Ternary alloy on the fcc lattice: how to share the energy among clusters

The infinite fcc lattice consists of the integer points (x, y, z) with x + y + z even, with metric R² = x² + y² + z². Each site holds an atom X, Y or Z. An X or Y has the energy −μ, and a pair of them has V, labelled by its symmetry class and species. Z has no energy.

class | R² | example | pairs per site
1 | 2 | (0,0,0) to (1,1,0) | 6

Bound the ground-state energy per site, E₀, for (V₁_XX, V₁_YY, V₁_XY, μ_X, μ_Y) = (6, 3, −1, 15, 14), (8, 8, −1, 30, 20) and (6, 1, 2, 16, 9).

With θ and P the fractions of sites and of ordered pairs that hold those species, the energy per site is E = 6V₁_XX P₁_XX + 6V₁_YY P₁_YY + 12V₁_XY P₁_XY − μ_X θ_X − μ_Y θ_Y. If a cluster's energy ε averages to E over its symmetry images, then E₀ ≥ min ε. Equal shares divide each coefficient by the number of such terms in the cluster. Optimized shares, from a linear program, move weight between terms that are congruent under the lattice's symmetries. Consistent marginals also allow differences of congruent products that are not in H, which average to zero too. Every bound is checked exactly on all states. The clusters need not be nested, and a site's letter also stands for its value.

sites | cluster | terms in θ_X, θ_Y, P₁_XX, P₁_YY, P₁_XY | states up to symmetry
4 | a (0,0,0), b (1,1,0), c (1,0,1), d (0,1,1) | 4, 4, 6, 6, 12 | 15
6 | a (1,0,−1), b (1,−1,0), c (0,0,0), d (2,0,0), e (1,1,0), f (1,0,1) | 6, 6, 12, 12, 24 | 56
7 | a (0,1,−1), b (1,2,−1), c (0,0,0), d (1,1,0), e (2,2,0), f (1,0,1), g (2,1,1) | 7, 7, 12, 12, 24 | 276
8 | a (1,0,−1), b (0,1,−1), c (1,−1,0), d (2,0,0), e (−1,1,0), f (0,2,0), g (1,0,1), k (0,1,1) | 8, 8, 12, 12, 24 | 1053

The 4-site cluster can be checked by hand. The table below lists its states up to symmetry, with their sums of the terms in θ_X, θ_Y, P₁_XX, P₁_YY, P₁_XY, and their energies.
For (6, 3, −1, 15, 14), equal shares for (θ_X, θ_Y, P₁_XX, P₁_YY, P₁_XY) are (−15/4, −7/2, 6, 3, −1), which gives ε₁ ≥ −39/4.
For (8, 8, −1, 30, 20), equal shares are (−15/2, −5, 8, 8, −1), which gives ε₂ ≥ −14.
For (6, 1, 2, 16, 9), equal shares are (−4, −9/4, 6, 1, 2), which gives ε₃ ≥ −17/4.

abcd | sums of its terms | 4ε₁ | 2ε₂ | 4ε₃
ZZZZ | 0, 0, 0, 0, 0 | 0 | 0 | 0
ZZZX | 1, 0, 0, 0, 0 | −15 | −15 | −16
ZZZY | 0, 1, 0, 0, 0 | −14 | −10 | −9
ZZXX | 2, 0, 1, 0, 0 | −6 | −14 | −8
ZZXY | 1, 1, 0, 0, 1 | −33 | −27 | −17
ZZYY | 0, 2, 0, 1, 0 | −16 | −4 | −14
ZXXX | 3, 0, 3, 0, 0 | 27 | 3 | 24
ZXXY | 2, 1, 1, 0, 2 | −28 | −28 | −1
ZXYY | 1, 2, 0, 1, 2 | −39 | −23 | −14
ZYYY | 0, 3, 0, 3, 0 | −6 | 18 | −15
XXXX | 4, 0, 6, 0, 0 | 84 | 36 | 80
XXXY | 3, 1, 3, 0, 3 | 1 | −13 | 39
XXYY | 2, 2, 1, 1, 4 | −38 | −26 | 10
XYYY | 1, 3, 0, 3, 3 | −33 | −3 | −7
YYYY | 0, 4, 0, 6, 0 | 16 | 56 | −12

For (6, 3, −1, 15, 14), take species X at (0,0,0); species Z at (0,1,1); otherwise species Y, with periods (2,0,0), (0,2,0), (0,0,2) (4-site cell). Its moments (θ_X, θ_Y, P₁_XX, P₁_YY, P₁_XY) are (1/4, 1/2, 0, 1/6, 1/6), so E₀ ≤ −39/4. The table gives a lowest state of each cluster under equal shares, and its lower bounds. Gaps, in brackets, are relative to the ordering energy (a uniformly random configuration’s energy minus this one’s), −5 + 39/4 = 19/4. An entry “same” repeats the bound to its left.

sites | lowest state | equal | optimized | marginals
4 | ZXYY | −39/4 | same | same
6 | XYYYYX | −37/3 (54%) | same | same
7 | XYYZXXY | −108/7 (120%) | −37/3 (54%) | same
8 | XYYYZXXY | −121/8 (113%) | −37/3 (54%) | −56/5 (31%)

So E₀ = −39/4. On 7 sites equal shares pick XYYZXXY, which, averaged over the cluster's symmetries, gives ⟨aʸdˣ⟩ = 0 but ⟨aʸbˣ⟩ = 1/2 (aˣ is 1 if a holds X, and otherwise 0), although these are congruent. On 8 sites optimized shares still allow XYYYXYXY (2/3) and YYXYXYYY (1/3), which give ⟨aˣkˣ⟩ = 0 but ⟨aˣeˣ⟩ = 1/6.

For (8, 8, −1, 30, 20), take species Y at (0,0,0); species Z at (1,1,0); otherwise species X, with periods (2,0,0), (0,2,0), (0,0,2) (4-site cell). Its moments are (1/2, 1/4, 1/6, 0, 1/6), so E₀ ≤ −14. Gaps, in brackets, are relative to the ordering energy, −22/3 + 14 = 20/3.

sites | lowest state | equal | optimized | marginals
4 | ZXXY | −14 | same | same
6 | ZXYYXZ | −56/3 (70%) | same | same
7 | XYYZXXY | −171/7 (156%) | −56/3 (70%) | same
8 | XYZYXXXY | −45/2 (128%) | −56/3 (70%) | −1322/81 (35%)

So E₀ = −14. On 8 sites optimized shares still allow ZXXYZYZX (1/3), ZYXYZXZY (1/3) and XYZYZXXY (1/3), which give ⟨aʸcˣkʸ⟩ = 0 but ⟨aʸeʸfˣ⟩ = 1/12.

For (6, 1, 2, 16, 9), take species Y at (0,0,0); species X at (0,1,1); otherwise species Z, with periods (2,0,0), (0,2,0), (0,0,2) (4-site cell). Its moments are (1/4, 1/4, 0, 0, 1/12), so E₀ ≤ −17/4. Gaps, in brackets, are relative to the ordering energy, −1 + 17/4 = 13/4.

sites | lowest state | equal | optimized | marginals
4 | ZZXY | −17/4 | same | same
6 | ZZXXZZ | −16/3 (33%) | same | same
7 | ZXXZZZX | −48/7 (80%) | −16/3 (33%) | same
8 | ZXXYZZZX | −49/8 (58%) | −16/3 (33%) | −24/5 (17%)

So E₀ = −17/4. On 7 sites equal shares pick ZXXZZZX, which gives ⟨dˣ⟩ = 0 but ⟨aˣ⟩ = 1/2.

The linear programs for the two largest clusters took 0.1 s on 7 sites and 0.4 s on 8 sites.